The mixture A₂B₂ in a two-dimensional trap, with Coulomb forces

Two bosons A of mass 4 and two bosons B of mass 1 move in ℝ², each with p²/2m + ½mx² (ħ = ω = 1). A pair at distance r has V = 0.5/r for AA, V = 1.5/r for AB and V = 4.5/r for BB. E is the ground-state energy.

Bounds, including those on the pairs' levels, are rounded outwards (lower ones down, upper ones up). The gap and its percentage come from the printed numbers.

The total mass is 8 + 2 = 10. Post's identity makes H − 1 a sum of pair terms ½wp² + ½kr² + V, with k = mm′/10 and w = (m + m′)²/(10mm′). Bazley's projection certifies their levels.
pair | number | k | w | √(wk) | first order | level ≥
AA | 1 | 8/5 | 2/5 | 0.8000 | 0.8000 + 1.2533 | 1.7565
AB | 4 | 2/5 | 5/8 | 0.5000 | 0.5000 + 2.3780 | 1.8714
BB | 1 | 1/10 | 2/5 | 0.2000 | 0.2000 + 5.6399 | 2.0699
So E ≥ 1 + 1.7565 + 4 × 1.8714 + 2.0699 = 12.3120.

The internal kinetic energy of A₂ and B₂ can be reshared, since any normalized mix of pᵢ − P/N, pⱼ − P′/N′ and two species' relative momentum is conjugate to r, with P and P′ their total momenta. A share s from N bosons of total mass M gives like pairs w = 4s/M, and n unlike pairs √w = Σ√(s(N − 1)²/Mn) + √((M + M′)²/10MM′n). A gives 0.78 (was 4/5) to AA and 0.22 (was 1/5) to AB; B gives 0.79 (was 4/5) to AB and 0.21 (was 1/5) to BB (0.52 s to optimize).
pair | w, rounded down | √(wk) | first order | level ≥
AA | 0.78 × 1/2 ≥ 0.39000 | 0.7899 | 0.7899 + 1.2613 | 1.7488
AB | [√(0.22 × 1/32) + √(0.79 × 1/8) + √(5/32)]² ≥ 0.62796 | 0.5012 | 0.5012 + 2.3752 | 1.8724
BB | 0.21 × 2 ≥ 0.42000 | 0.2049 | 0.2049 + 5.5715 | 2.0742
Now E ≥ 1 + 1.7488 + 4 × 1.8724 + 2.0742 = 12.3126.

From above take exp(−½Σar²), with a = 0.923 for AA, 0.209 for AB and −0.125 for BB. A pair has ⟨r²⟩ = R and ⟨1/r⟩ = √(π/R), where R is its resistance in a network of conductances a. Modes within A have stiffness 2 × 0.923 + 2 × 0.209 = 2.264 and within B have stiffness 2 × 0.209 − 2 × 0.125 = 0.168. Energies are rounded up.
pair | R | (1/2)a(1/m + 1/m′) | (1/2)kR | ⟨V⟩ | all such pairs
AA | 2/2.264 ≈ 0.8834 | 0.2308 | 0.7068 | 0.9430 | 1.8806
AB | (1/2)/2.264 + (1/2)/0.168 + 1/0.8360 ≈ 4.3932 | 0.1307 | 0.8787 | 1.2685 | 9.1116
BB | 2/0.168 ≈ 11.905 | −0.1250 | 0.5953 | 2.3117 | 2.7820
With the centre of mass, E ≤ 14.7742.

So 12.3126 ≤ E ≤ 14.7742. The gap 2.4616 is 30% of the trial state's Σ|⟨V⟩| = 8.33, and resharing gained little. Gaussians of the unrounded widths overshoot the reshared levels by totals of 0.1217 for AA, 1.3851 for AB and 0.8504 for BB, leaving 0.1044 for the trial state's extra kinetic energy and rounding.

Scaling every V gives:
V for AB | A's share to AB | Post | reshared | upper
0.3/r | 0.16 | 6.439 | 6.440 | 6.845
6/r | 0.21 | 25.737 | 25.737 | 34.144